Second-order bounds on the electric field gradient at Cl in quartet TiCl

TiCl has a bond of 2.24 Å, with z pointing from Ti to Cl. Ĥ is the Coulomb Hamiltonian of 9 electrons (30 more are frozen) in 9 orbitals: 10σ² 4π⁴ 11σ¹ 1δ² of Hartree–Fock (ROHF) in def2-TZVP, and the 3 virtual combinations closest to the MINAO space. Its rounded integrals define a finite-basis problem, not the continuum one. Energies are in Eh, with totals counted from E(ROHF) = −1307.973 Eh. The spin-averaged Fock levels are 10σ −0.471 (92% on Cl), 4π −0.433 (97% on Cl), 11σ −0.105 (97% on Ti), 1δ −0.057 (100% on Ti), 5π 0.188 (97% on Ti) and 12σ 0.199 (91% on Ti). Percentages are uncertified weights of orbitals on atoms and, below, of vectors in excitations i → a of the ROHF determinant (only the largest are listed).

ψ is the lowest of 1472 ⁴A₂ states (in C₂v), and A is the electric field gradient at Cl, Σq(3z² − r²)/r⁵ over all other charges q, about that nucleus (in a.u.). Operators are projected on these states. Enclose ⟨A⟩ in ψ with a width quadratic in the error of the trial states φ: configuration interaction truncated by excitation rank. A sharp floor under the second level may be used. Bounds are rounded outwards. Widths are taken from the printed bounds; other table entries, intermediate steps and diagnostics use unrounded values.

As exceptions, shares of the width and ratios quoted in the text come from the printed numbers. The bound s on the sine of φ's angle to ψ is rounded up.

The one-electron matrix of A has the rounded eigenvalues −5.32, −0.03 (×3), −0.02 (×2), −0.01, 2.54 (×2), and the nuclei and frozen electrons add 0.08. Filling the unrounded ones from either end with 6 up spins and 3 down spins gives A₋ = −10.8 ≤ A ≤ A₊ = 10.2. The second ⁴A₂ level (99% 1δ → 12σ), rounded down, is β = 0.015. A verified Cholesky factorization of Ĥ − β plus a rank-one term proves that only ψ lies below it (this step needs the whole matrix, and is not timed below). Let E and a be the means in φ, r = (Ĥ − E)φ, σ = ‖r‖ and f = (A − a)φ. By Temple and Eckart, the sine of φ's angle to ψ is at most s = σ/√(σ² + (β − E)²).

For x ⊥ φ, subtracting [Ĥ, |x⟩⟨φ| − |φ⟩⟨x|] from A leaves ⟨A⟩ unchanged since ψ is an eigenstate (the hypervirial theorem). In φ, the mean becomes a′ = a − 2⟨r, x⟩ and the spread ρ = ‖f − Kx‖, where K is Ĥ − E projected off φ. Splitting ψ along and across φ then puts ⟨A⟩ between a′ ∓ 2sρ + s²(A∓ − a′ ∓ 2σ‖x‖), and solving Kx ≈ f removes the term linear in s.

CISDTQ5 has E = −0.0169 and σ = 0.0005945, so s = 0.0005945/√(0.0005945² + 0.0319²) ≈ 0.0187. It has a = 0.23598, ‖f‖ = 2.627 and ⟨r, f⟩ = 6.66×10⁻⁷. On f, K has mean 0.37889 and root mean square 0.39392, so the best multiple is x = (0.37889/0.39392²) f = 2.44 f, with ρ = 2.627×√(1 − (0.37889/0.39392)²) ≈ 0.719. With x minimizing ρ among m vectors f, Kf, …:
m | ms | ρ | ‖x‖ | a′ | 2sρ | lower | upper
0 | – | 2.63 | 0 | 0.23598 | 0.0979 | 0.13 | 0.34
1 | 5 | 0.719 | 6.41 | 0.23598 | 0.0268 | 0.205 | 0.267
2 | 8 | 0.297 | 7.05 | 0.23598 | 0.0111 | 0.221 | 0.251
4 | 11 | 0.175 | 7.24 | 0.23599 | 0.00653 | 0.225 | 0.246
8 | 16 | 0.112 | 7.39 | 0.23598 | 0.00418 | 0.227 | 0.244
16 | 24 | 0.0449 | 7.72 | 0.23598 | 0.00167 | 0.230 | 0.242
32 | 40 | 0.000901 | 7.94 | 0.23598 | 3.36×10⁻⁵ | 0.2321 | 0.2395

At m = 32 the bounds are 0.23598 − 3.36×10⁻⁵ − 0.000347×(11.04 + 0.0094) and 0.23598 + 3.36×10⁻⁵ + 0.000347×(9.96 + 0.0094). The two terms in ρ are then 0.91% of the width, against 93% at m = 0. The last x is 41% 10σ → 12σ, 17% 4π → 5π and 14% 10σ 1δ² → 5π² 12σ, and its largest contributions to a′ − a are −4.0×10⁻⁷ (10σ 4π² 11σ 1δ² → 5π⁴ 12σ²) and −1.7×10⁻⁷ (10σ² 4π² 1δ² → 5π⁴ 12σ²).

Diagonalization gives 0.2360, from which these errors are counted. Each row uses the first m within 15% of its best width (before clipping to A's range), and the last column divides its width by 0.122, the distance from ROHF's 0.114 to the uncertified true 0.236 (A₋ or A₊ marks a bound no better than that):
φ | dimension | σ | s | error of a | of the last a′ | width at m = 0 | m used | lower | upper | relative width
ROHF | 1 | 0.0681 | 0.977 | −0.12 | −0.074 | 21 | 2 | A₋ | A₊ | 170
CIS | 17 | 0.0678 | 0.975 | −0.11 | −0.072 | 21 | 2 | A₋ | A₊ | 170
CISD | 154 | 0.0329 | 0.728 | −0.025 | −0.0022 | 20 | 2 | −7 | 7 | 110
CISDT | 610 | 0.0236 | 0.601 | −0.017 | −0.0013 | 14 | 2 | −4.3 | 4.4 | 71
CISDTQ | 1165 | 0.00719 | 0.220 | −0.00020 | −2.5×10⁻⁵ | 3.4 | 8 | −0.4 | 0.8 | 9.8
CISDTQ5 | 1429 | 0.000595 | 0.0187 | 6.1×10⁻⁷ | −4.0×10⁻⁸ | 0.21 | 32 | 0.2321 | 0.2395 | 0.061

From CIS to CISDTQ5, s falls 52-fold, the plain width 100-fold and the corrected one 2800-fold. The ROHF value, 0.11409, is first excluded by CISDTQ5, and that proves that correlation in this space raises ⟨A⟩ by 0.1180 to 0.1255 a.u. ⟨A⟩ is positive, as CISDTQ5 is the first to prove. Of the uncertified shift, 0.122, changes of occupation (chiefly 10σ −0.004, 4π −0.004, 1δ −0.531, 5π +0.534 and 12σ +0.005) supply 0.076. The other 0.046 is off-diagonal, A_pq times the density matrix, with its largest terms from 10σ–12σ (2×1.57×0.0251 ≈ 0.079) and 4π–5π (4×0.575×(−0.0150) ≈ −0.034).

Changing Ti–Cl from 2.24 Å, with new orbitals, CISDTQ5 gives:
Ti–Cl | ROHF | range | s | m | ρ | a′ | lower | upper
2.00 Å | −0.54 | [−11.7, 10.5] | 0.014 | 32 | 0.00028 | −0.4307 | −0.4329 | −0.4287
2.50 Å | 0.67 | [−10, 10.1] | 0.022 | 32 | 0.0018 | 0.7680 | 0.7631 | 0.7723
2.70 Å | 0.96 | [−9.6, 10.1] | 0.023 | 16 | 0.018 | 1.038 | 1.032 | 1.044

So ⟨A⟩ rises at each step from 2.00 Å to 2.70 Å, and it has opposite signs at 2.00 Å and 2.24 Å.